Is the CCSD density matrix that of any state? FPC with C–P at 2.4 Å, (6e, 6o)

The model geometry is Cs, with these bond lengths in Å: C–P 1.68; P–F 1.62. Angle: F–P–C 108°. From there C–P is set to 2.4 Å, the pieces moving rigidly. H is the Coulomb Hamiltonian of 6 electrons in the 6 natural orbitals of a ¹A′ CASSCF/cc-pVDZ solution, with 12 inner orbitals (10 a′, 2 a″) kept full. This finite model is defined by its integrals in double precision, and its lower bounds say nothing about the continuum.

Orbitals (Cs labels; main atomic weights):
1 (a′): C 2s
2 (a′): σ(C–P); C 2p 53%, P 3p 42%
3 (a″): π(C–P); P 3p 49%, C 2p 48%
4 (a″): π*(C–P); C 2p 51%, P 3p 47%
5 (a′): σ*(C–P); C 2p 46%, P 3p 46%
6 (a′): C 2p

The determinant Φ with occupations |222000⟩ lies at −477.7375 hartree. E is H's lowest singlet eigenvalue, in millihartree (mEh) from there, and −E will be called the correlation energy. Which positivity conditions do the CCSD moments break, and does that take the CCSD energy below E?

Energy bounds are rounded outwards (lower ones down, upper ones up), and the Hartree–Fock, MP2, CCSD and CCSD(T) energies towards E. The bounds' gaps, and the percentages that follow, come from the printed numbers.

⟨H⟩ is linear in the one- and two-electron density matrices (the moments), so its minimum under conditions that every state obeys is a lower bound, here certified in interval arithmetic. The minimizing moments are called the optimum. With annihilators a, occupations n = a†a and their total N, ⟨B†B⟩ ≥ 0 for any linear combination B of monomials aa (D), a†a† (Q) or a†a (G). For aaa (T1) or a†aa (T2), the three-electron terms cancel in ⟨B†B + BB†⟩ ≥ 0. The moments are spin-invariant, and obey the sum rules ⟨X(N − 6)⟩ = ⟨XS_z⟩ = 0 for X = 1 or a†a.

Full CI (95 ¹A′ functions) gives a state Ψ with the leading weights |222000⟩ 0.726, |220200⟩ 0.151, |211110⟩ 0.039, |202020⟩ 0.030, |200220⟩ 0.019, |022002⟩ 0.013. Ψ proves E ≤ −162.389 and is numerically exact, so a lower bound's gap to that is its own slack. MP2, CCSD (iterated from the CISD amplitudes) and CCSD(T) are floating-point values for the same H, on the restricted Hartree–Fock solution that Φ relaxes to. Its HOMO–LUMO gap is 0.30 hartree. In mEh from Φ, it lies at −4.524, MP2 at −94.500, CCSD at −153.306 and CCSD(T) at −167.983.

The CCSD moments are symmetrized matrix elements between its left (Λ) and right states. They obey the sum rules and give its energy, but since the two states differ, squares need not be positive. Like the optima, they are uncertified. In this selection, n with no arrow counts both spins, and S is an orbital's spin.
rounded mean of | Ψ | CCSD | DQG+T1+T2 | DQG
n₁ | 1.949 | 1.950 | 1.947 | 1.930
n₂ | 1.843 | 1.864 | 1.835 | 1.820
n₃ | 1.605 | 1.649 | 1.618 | 1.617
n₄ | 0.397 | 0.352 | 0.384 | 0.390
n₅ | 0.150 | 0.132 | 0.156 | 0.154
n₆ | 0.057 | 0.053 | 0.060 | 0.089
a†₄↑a†₄↓a₃↓a₃↑ | −0.366 | −0.349 | −0.360 | −0.356
a†₅↑a†₅↓a₂↓a₂↑ | −0.205 | −0.193 | −0.207 | −0.212
a†₆↑a†₆↓a₁↓a₁↑ | −0.129 | −0.129 | −0.129 | −0.139
S₄·S₅ | −0.029 | −0.039 | −0.031 | −0.028
S₂·S₃ | −0.028 | −0.037 | −0.029 | −0.023

An eigenvalue is the least value of a condition's mean square over B with coefficients of norm 1. For the CCSD moments:
condition | eigenvalue | its operator B
D | −0.0090 | 0.68 a₄↓a₄↑ − 0.43 a₅↓a₅↑ − 0.33 a₄↓a₃↑ + 0.33 a₄↑a₃↓ + 0.32 a₃↓a₃↑ + …
Q | −0.0094 | 0.68 a†₃↑a†₃↓ − 0.40 a†₂↑a†₂↓ + 0.33 a†₃↑a†₄↓ − 0.33 a†₃↓a†₄↑ + 0.32 a†₄↑a†₄↓ + …
G | −0.017 | 0.53 a†₂↑a₅↑ + 0.53 a†₂↓a₅↓ − 0.42 a†₃↑a₄↑ − 0.42 a†₃↓a₄↓ − 0.12 a†₄↑a₃↑ + …
T1 | −0.010 | 0.48 a₅↑a₄↓a₃↑ − 0.46 a₅↑a₄↑a₃↓ − 0.45 a₄↓a₃↑a₂↑ + 0.30 a₅↑a₃↓a₃↑ + 0.27 a₄↑a₃↓a₂↑ + …
T2 | −0.019 | 0.45 n₄↑a₃↑ + 0.44 n₄↓a₃↑ − 0.41 a†₃↓a₄↓a₄↑ − 0.26 n₃↓a₃↑ − 0.19 a†₂↓a₅↓a₃↑ + …

CCSD violates D, for example on orbitals 3 [π(C–P)] and 4 [π*(C–P)]. Take B₁ = a₃↓a₃↑, B₂ = a₄↓a₄↑ and B₃ = a₄↓a₃↑.
rounded mean of | Ψ | CCSD
B₁†B₁ = n₃↑n₃↓ | 0.7817 | 0.8001
B₂†B₂ = n₄↑n₄↓ | 0.1773 | 0.1519
B₃†B₃ = n₃↑n₄↓ | 0.0148 | 0.0136
B₁†B₂ = a†₃↑a†₃↓a₄↓a₄↑ | −0.3664 | −0.3487
B₁†B₃ = n₃↑a†₃↓a₄↓ | 0.0032 | 0.0442
B₂†B₃ = n₄↓a†₄↑a₃↑ | −0.0032 | −0.0105
For B = B₁ + 2B₂ − B₃, the last column gives ⟨B†B⟩ = 0.8001 + 4×0.1519 + 0.0136 − 4×0.3487 − 2×0.0442 + 4×0.0105 = −0.0199, against 0.0465 in Ψ.

CCSD violates Q, for example on orbitals 3 [π(C–P)] and 4 [π*(C–P)]. Take B₁ = a†₄↑a†₄↓, B₂ = a†₃↑a†₃↓ and B₃ = a†₃↑a†₄↓.
rounded mean of | Ψ | CCSD
B₁†B₁ = (1−n₄↑)(1−n₄↓) = 1 − n₄↑ − n₄↓ + n₄↑n₄↓ | 0.7807 | 0.7996
B₂†B₂ = (1−n₃↑)(1−n₃↓) = 1 − n₃↑ − n₃↓ + n₃↑n₃↓ | 0.1763 | 0.1515
B₃†B₃ = (1−n₃↑)(1−n₄↓) = 1 − n₃↑ − n₄↓ + n₃↑n₄↓ | 0.0138 | 0.0131
B₁†B₂ = a₄↓a₄↑a†₃↑a†₃↓ = a†₃↑a†₃↓a₄↓a₄↑ | −0.3664 | −0.3487
B₁†B₃ = −(1 − n₄↓)a†₃↑a₄↑ | −0.0032 | −0.0442
B₂†B₃ = −(1 − n₃↑)a†₄↓a₃↓ | 0.0032 | 0.0105
For B = B₁ + 2B₂ + B₃, the last column gives ⟨B†B⟩ = 0.7996 + 4×0.1515 + 0.0131 − 4×0.3487 − 2×0.0442 + 4×0.0105 = −0.0225, against 0.0405 in Ψ.

CCSD violates G, for example on orbitals 2 [σ(C–P)], 3 [π(C–P)], 4 [π*(C–P)] and 5 [σ*(C–P)]. Take B₁ = a†₅↓a₃↓ and B₂ = a†₂↑a₄↑.
rounded mean of | Ψ | CCSD
B₁†B₁ = n₃↓(1−n₅↓) = n₃↓ − n₃↓n₅↓ | 0.7571 | 0.7695
B₂†B₂ = (1−n₂↑)n₄↑ = n₄↑ − n₂↑n₄↑ | 0.0295 | 0.0101
B₁†B₂ = a†₃↓a₅↓a†₂↑a₄↑ = a†₂↑a†₃↓a₅↓a₄↑ | −0.0852 | −0.1006
In the last column the cross term's size exceeds the Cauchy–Schwarz limit √(0.7695×0.0101) = 0.0882. For B = B₁ + 6B₂, ⟨B†B⟩ = 0.7695 + 36×0.0101 − 12×0.1006 = −0.0741, against 0.7967 in Ψ.

CCSD violates T1, for example on orbitals 2 [σ(C–P)], 3 [π(C–P)] and 4 [π*(C–P)]. Take B₁ = a₃↓a₃↑a₂↑ and B₂ = a₄↓a₃↑a₂↑ (braces are anticommutators).
rounded mean of | Ψ | CCSD
{B₁†, B₁} = n₂↑n₃↑n₃↓ + (1−n₂↑)(1−n₃↑)(1−n₃↓) = 1 − n₂↑ − n₃↑ − n₃↓ + n₂↑n₃↑ + n₂↑n₃↓ + n₃↑n₃↓ | 0.7652 | 0.7540
{B₂†, B₂} = n₂↑n₃↑n₄↓ + (1−n₂↑)(1−n₃↑)(1−n₄↓) | 0.0028 | −0.0008
{B₁†, B₂} = [n₂↑n₃↑ − (1−n₂↑)(1−n₃↑)]a†₃↓a₄↓ = −(1 − n₂↑ − n₃↑)a†₃↓a₄↓ | 0.0041 | 0.0423
The last column's −0.0008 for B₂ is already impossible, and the cross term makes it worse. For B = B₁ − 11B₂, ⟨B†B + BB†⟩ = 0.7540 − 121×0.0008 − 22×0.0423 = −0.2734, against 1.0138 in Ψ.

CCSD violates T2, for example on orbitals 2 [σ(C–P)], 3 [π(C–P)] and 4 [π*(C–P)]. Take B₁ = a†₄↓a₃↑a₂↑ and B₂ = a†₃↓a₃↑a₂↑.
rounded mean of | Ψ | CCSD
{B₁†, B₁} = n₂↑n₃↑(1−n₄↓) + (1−n₂↑)(1−n₃↑)n₄↓ = n₄↓ + n₂↑n₃↑ − n₂↑n₄↓ − n₃↑n₄↓ | 0.7648 | 0.7542
{B₂†, B₂} = n₂↑n₃↑(1−n₃↓) + (1−n₂↑)(1−n₃↑)n₃↓ | 0.0024 | −0.0006
{B₁†, B₂} = −[n₂↑n₃↑ − (1−n₂↑)(1−n₃↑)]a†₃↓a₄↓ = (1 − n₂↑ − n₃↑)a†₃↓a₄↓ | −0.0041 | −0.0423
The last column's −0.0006 for B₂ is already impossible, and the cross term makes it worse. For B = B₁ + 11B₂, ⟨B†B + BB†⟩ = 0.7542 − 121×0.0006 − 22×0.0423 = −0.2490, against 0.9650 in Ψ.

The lower bounds L are:
conditions | L | gap over −E | seconds
DQ | −644.382 | 297% | 0.03
DQG | −175.040 | 7.8% | 0.05
DQG+T1 | −168.654 | 3.9% | 0.09
DQG+T1+T2 | −163.971 | 0.97% | 0.4
Each comes with an identity ⟨H⟩ − L = a sum of squares, which holds for any moments that obey the sum rules. Split by condition, the certificates found give, in mEh:
certificate | moments | D | Q | G | T1 | T2 | rounding | ⟨H⟩ − L
DQ | Ψ | 243.885 | 238.107 | – | – | – | 0.001 | 481.993
DQ | CCSD | 236.038 | 255.037 | – | – | – | 0.001 | 491.076
DQG | Ψ | 0.643 | 2.569 | 9.438 | – | – | 0.001 | 12.651
DQG | CCSD | 0.420 | 3.014 | 18.299 | – | – | 0.001 | 21.734
DQG+T1 | Ψ | 0.445 | 1.401 | 2.557 | 1.862 | – | 0.000 | 6.265
DQG+T1 | CCSD | 0.093 | 1.174 | 11.848 | 2.232 | – | 0.001 | 15.348
DQG+T1+T2 | Ψ | 0.025 | 0.051 | 0.529 | 0.009 | 0.968 | 0.000 | 1.582
DQG+T1+T2 | CCSD | 0.117 | 0.161 | 5.608 | 0.006 | 4.773 | 0.000 | 10.665

CCSD is at least 9.083 mEh above E (about 5.6% of −E), although no state has its moments. Only DQG+T1+T2 shows that CCSD(T) is below E, and puts it at least 4.012 mEh below (about 2.5% of −E). MP2 is at least 67.889 mEh above E (about 42% of −E).